Antiferromagnetic spin-1 bosons on the chain with third neighbours at filling 1/2

Each site of the infinite chain with third neighbours (short bonds join i to i + 1, and long bonds i to i + 3) holds any number of spin-1 bosons, with Cartesian components a, b, c, total number n and total spin S. A site has 2 short bonds and 2 long bonds.
H = −Σ_short K_ij − ½ Σ_long K_ij + Σ u_i, with K_ij = a_i†a_j + b_i†b_j + c_i†c_j + h.c. and u = 2n(n − 1) + (S² − 2n).
Bound e, the lowest energy per site at mean density ⟨n⟩ = 1/2.

Bounds and percentage ranges are rounded outwards (lower ends down, upper ends up). Gaps and other percentages come from the printed numbers.

Anderson's bound writes H as a sum of overlapping cluster Hamiltonians h, each at least its lowest level. A chemical potential handles the density: replacing u by v = u + 3n shifts e by 1.5. Each h conserves N = Σ n, so small N can be diagonalized (levels at or near the minimum are rounded down, to certified floors). For the tail of large N, h is bounded by a sum of one-site floors, since ±K_ij ≤ n_i + n_j, and S² ≥ 0 gives u ≥ −4n + 2n².
A short bond has h = −K₁₂ + (1/3)(v₁ + v₂). For N = 0…3 the lowest levels are 0, −0.0001, −0.0001, 1.005. For whole n the floor is (2/3)n² − (4/3)n ≥ 0.7n − 1.4 on each end, so h ≥ 0.7N − 2.8, which is at least 0 from N = 4 on.
A long bond has 1/2 times the h of a short bond.
So e ≥ −1.5 − 0.0001 − 0.0001 ≥ −1.501.

Trial states bound e from above. The best Gutzwiller product of one-site states that was found has probabilities P(0), P(1), … ≈ 0.566, 0.371, 0.060, 0.003, <0.001, … with a condensate amplitude of 0.68. From its unrounded amplitudes, on-site energy 0.132 and hopping −1.371 give e ≤ −1.239. Products of clusters of 2 sites, holding 1/2 of the short bonds, give −1.252. Matrix-product states of bond dimension 2, 4 and 8 give −1.269, −1.296 and −1.303.

In the table, a cluster's bonds first have equal weights within a class, each with its share of its ends. Then each u, n and bond gets its own weight. The chemical potential is optimized for every entry. Sectors up to the listed N are certified one by one, on symmetric states, which hold the lowest level by Perron–Frobenius. Gaps from the reweighted bounds to −1.303 are relative to T = 1.39, the size of the hopping energy in the matrix-product state.
clusters | sites | N ≤ | states in the largest sector | e ≥ (equal) | e ≥ (reweighted) | gap | seconds
bonds | 2, 2 | 11 | 2184 | −1.501 | −1.501 | 14% | 0.4
pairs of adjacent bonds of one class | 3, 3 | 7 | 3312 | −1.501 | −1.501 | 14% | 0.4
4-rings | 4, 4 | 8 | 37854 | −1.501 | −1.501 | 14% | 3
4 consecutive sites | 4 | 8 | 37854 | −1.501 | −1.501 | 14% | 2

For the bonds, leaving the weights of n or of u unoptimized gives −1.501 or −1.501. With all weights free, also making equivalent sites agree on every P(n) up to n = 4 adds nothing visible. Thus −1.501 ≤ e ≤ −1.303, and the Gutzwiller bound is too high by 4.6% to 19% of T.

With the hopping scaled by s, using reweighted bonds:
s | e ≥ | Gutzwiller e ≤
1/4 | −0.376 | −0.274
1/2 | −0.751 | −0.577
3/4 | −1.126 | −0.902
5/4 | −1.876 | −1.586
3/2 | −2.251 | −1.939
2 | −3.001 | −2.657
As e is concave in s, the true hopping energy at s = 1 is at least (−3.001 + 1.303)/1 = −1.698 and at most (−1.303 + 0.376)/0.75 = −1.236.